Boundary terms in a cluster bound for the Kondo lattice model on the square lattice at n = 3/8

Spin-½ electrons move on an infinite two-dimensional lattice. Each site i also has a localized spin ½, labelled i′. The bond vectors, in the lattice basis, are (1,0), (0,1). Each site has four bonds.

  H = −Σ_bonds t T_ij + Σ_sites J_K S_i·S_i′,

with T_ij = Σ_σ (c†_iσ c_jσ + h.c.), n_i = n_i↑ + n_i↓ and S_i the spin at i. Here t = 1 and J_K = 2. There are n = 3/8 electrons per site, and e is the ground-state energy per site.

Take the cluster 00 01 02 11, with sites numbered 1 to 4 in that order. Sites are named by position, so 10 is the site at (1,0). Which equalities between the means of equivalent operators raise its lower bound on e most, starting from equal weights?

Bounds are rounded outwards (lower ones down, upper ones up). Gaps and percentages come from the printed numbers.

Averaging a ground state over the lattice's symmetries keeps its energy and gives equivalent terms equal means. So if a cluster operator h has the same total coefficient, for each type of term, as one cell of H − μ Σ n_i, then e − 0.375μ = ⟨h⟩, which is at least the lowest level λ of h over all sectors of particle number and Sᶻ. Each bound has its own best μ, and a cluster's means refer to a mixture of the lowest states of h with the right density. The cluster has the bonds 12 23 24. Equal weights give
  h = −(2/3)(T_12 + T_23 + T_24) + 0.5(S_1·S_1′ + S_2·S_2′ + S_3·S_3′ + S_4·S_4′) − μ[0.25(n_1 + n_2 + n_3 + n_4)],
and e ≥ −1.8898 at μ ≈ −3.93. The largest sector has 346 states. Some of the means that should agree are (uncertified)
  S_1·S_1′ −0.073, S_2·S_2′ −0.216, S_4·S_4′ −0.073;
  n_1 0.253, n_2 0.741, n_4 0.253.

Upper bounds come from trial states. Uncorrelated sites, filled at random so as to minimize just the on-site terms, have energy −0.5625. A Fermi sea among frozen local spins (hardly any net spin) gives e ≤ −1.1391. Separate strips holding 3/4 of the bonds, in matrix-product states of bond dimension 120, give e ≤ −1.1511. A gap is the distance from a lower bound to −1.1511, relative to the energy −0.5625 + 1.1511 = 0.5886 gained over the uncorrelated sites.

If operators F and G are equivalent in the lattice, a multiple of F − G may be added to h, and the best one forces ⟨F⟩ = ⟨G⟩. Below, operators are averaged over the permutations generated by (1 3). We write d_i = n_i↑ n_i↓, X_ij = Σ_σ (c†_iσ c_jσ + h.c.) n_i,−σ and S_ij = ½ c†_i σ c_j + h.c. (σ being the Pauli matrices). For the five types of operator whose means disagree most, among simple ones on up to three orbitals, imposing just the most violated relation gives
  n_2 − n_1, with mean 0.488: e ≥ −1.7444;
  X_24 − X_12, with mean 0.175: e ≥ −1.8607;
  S_1·S_1′ − S_2·S_2′, with mean 0.143: e ≥ −1.8711;
  d_2 − d_1, with mean 0.099: e ≥ −1.8139;
  n_1 S_1′·S_2′ − n_2 S_2′·S_4′, with mean 0.050: e ≥ −1.8898.
Each step below makes such trials and keeps the best, reoptimizing all coefficients. An arrow is a translation, and ~ another symmetry.
step | F | G | their sites | ⟨F⟩, ⟨G⟩ before | both after | lower bound | its rise as a share of the starting gap
1 | n_2 | n_1 | 01 → 00 | 0.741, 0.253 | 0.442 | −1.7444 | 20%
2 | n_2 | n_4 | 01 → 11 | 0.442, 0.173 | 0.375 | −1.6980 | 6.3%
3 | S_2·S_2′ | S_1·S_1′ | 01 → 00 | −0.085, −0.177 | −0.128 | −1.6845 | 1.8%
4 | S_1′·S_14 | S_4′·S_14 | 00 11 ~ 11 00 | −0.050, −0.135 | −0.130 | −1.6819 | 0.4%
5 | S_2·S_4′ | S_1·S_2′ | 01 11 ~ 00 01 | −0.022, −0.079 | −0.043 | −1.6797 | 0.3%
6 | S_1′·S_12 | S_2′·S_24 | 00 01 ~ 01 11 | −0.137, −0.213 | −0.149 | −1.6756 | 0.6%
7 | S_2·S_2′ | S_4·S_4′ | 01 → 11 | −0.128, −0.155 | −0.133 | −1.6730 | 0.4%
8 | S_2′·S_24 | S_2′·S_12 | 01 11 ~ 01 00 | −0.160, −0.178 | −0.169 | −1.6719 | 0.1%
9 | S_4′·S_24 | S_2′·S_12 | 11 01 ~ 01 00 | −0.159, −0.169 | −0.164 | −1.6706 | 0.2%

At step 3 the largest mismatch, 0.095 between S_2′·S_24 and S_1′·S_12, would have gained 0.0010, against 0.0135 for the one kept. Steps 4, 5, 6, 8 and 9 bring in operators that h did not contain. Rounded to three decimals, the final certificate, at μ = −3.469, adds to h
  0.81(n_2 − n_1) + 0.413(n_2 − n_4) + 0.584(S_2·S_2′ − S_1·S_1′) − 0.013(S_1′·S_14 − S_4′·S_14) − 0.218(S_2·S_4′ − S_1·S_2′) + 0.241(S_1′·S_12 − S_2′·S_24) + 0.413(S_2·S_2′ − S_4·S_4′) + 0.133(S_2′·S_24 − S_2′·S_12) + 0.258(S_4′·S_24 − S_2′·S_12).
With 0, 1, 2, … electrons the lowest levels are about 0.00, −0.370, −0.370, −0.09, 0.34, 0.90, 1.52, 3.14, 6.94. The proved minimum gives e ≥ −0.3698 − 3.469 × 0.375 ≥ −1.6707. Keeping more decimals of the minimum gives −1.6706.

Optimizing the weights of H's terms imposes 5 relations and gives −1.6804. Whole families (on any orbitals, primed or not), with P_ij = c†_i↑ c†_i↓ c_j↓ c_j↑ + h.c., Y_ij = Σ_σ (c†_iσ c_jσ + h.c.)(n_i,−σ − n_j,−σ)² and R_kij = c†_k↑ c†_k↓ (c_i↓ c_j↑ + c_j↓ c_i↑) + h.c., add to that:
family | more relations | lower bound | share of that gap closed
+ S_k·S_ij | 6 | −1.6711 | 1.8%
+ n_k S_i·S_j | 17 | −1.6723 | 1.5%
+ S_i·S_j | 6 | −1.6732 | 1.4%
+ the families on up to two orbitals together | 20 | −1.6722 | 1.5%
+ the families on up to three orbitals together | 63 | −1.6688 | 2.2%
The single families' largest mismatches at the optimized weights are S_1′·S_12 −0.145 against S_2′·S_12 −0.187; n_1 S_2·S_2′ −0.012 against n_2 S_1·S_1′ −0.022; S_1′·S_2 −0.026 against S_1·S_2′ −0.061.
The families d_k S_i·S_j, d_i, n_i n_j, P_ij, X_ij, Y_ij, n_i d_j, d_i d_j, n_k T_ij, R_kij and d_k T_ij, with 34 relations in all, gain next to nothing alone and have no row. The last row took 0.9 s from a warm start, and the nine chosen relations reach 99.2% of its gain over their starting point.

The gap 0.5177 of the best bound splits among the terms of H by the difference of their uncertified means:
term | coefficient per site | mean in the bound | in the best trial state | part of the gap
S_i·S_i′ | 2 | −0.1273 | −0.1940 | −0.133
T_ij | −2 | 0.7071 | 0.3816 | 0.651

Result: −1.6688 ≤ e ≤ −1.1511, a gap of 88%. The lower bound comes from adding the families on up to three orbitals together, by a separate certificate that is not shown. The best mean-field energy found, −1.1391, is too high by 0.0120 to 0.5297.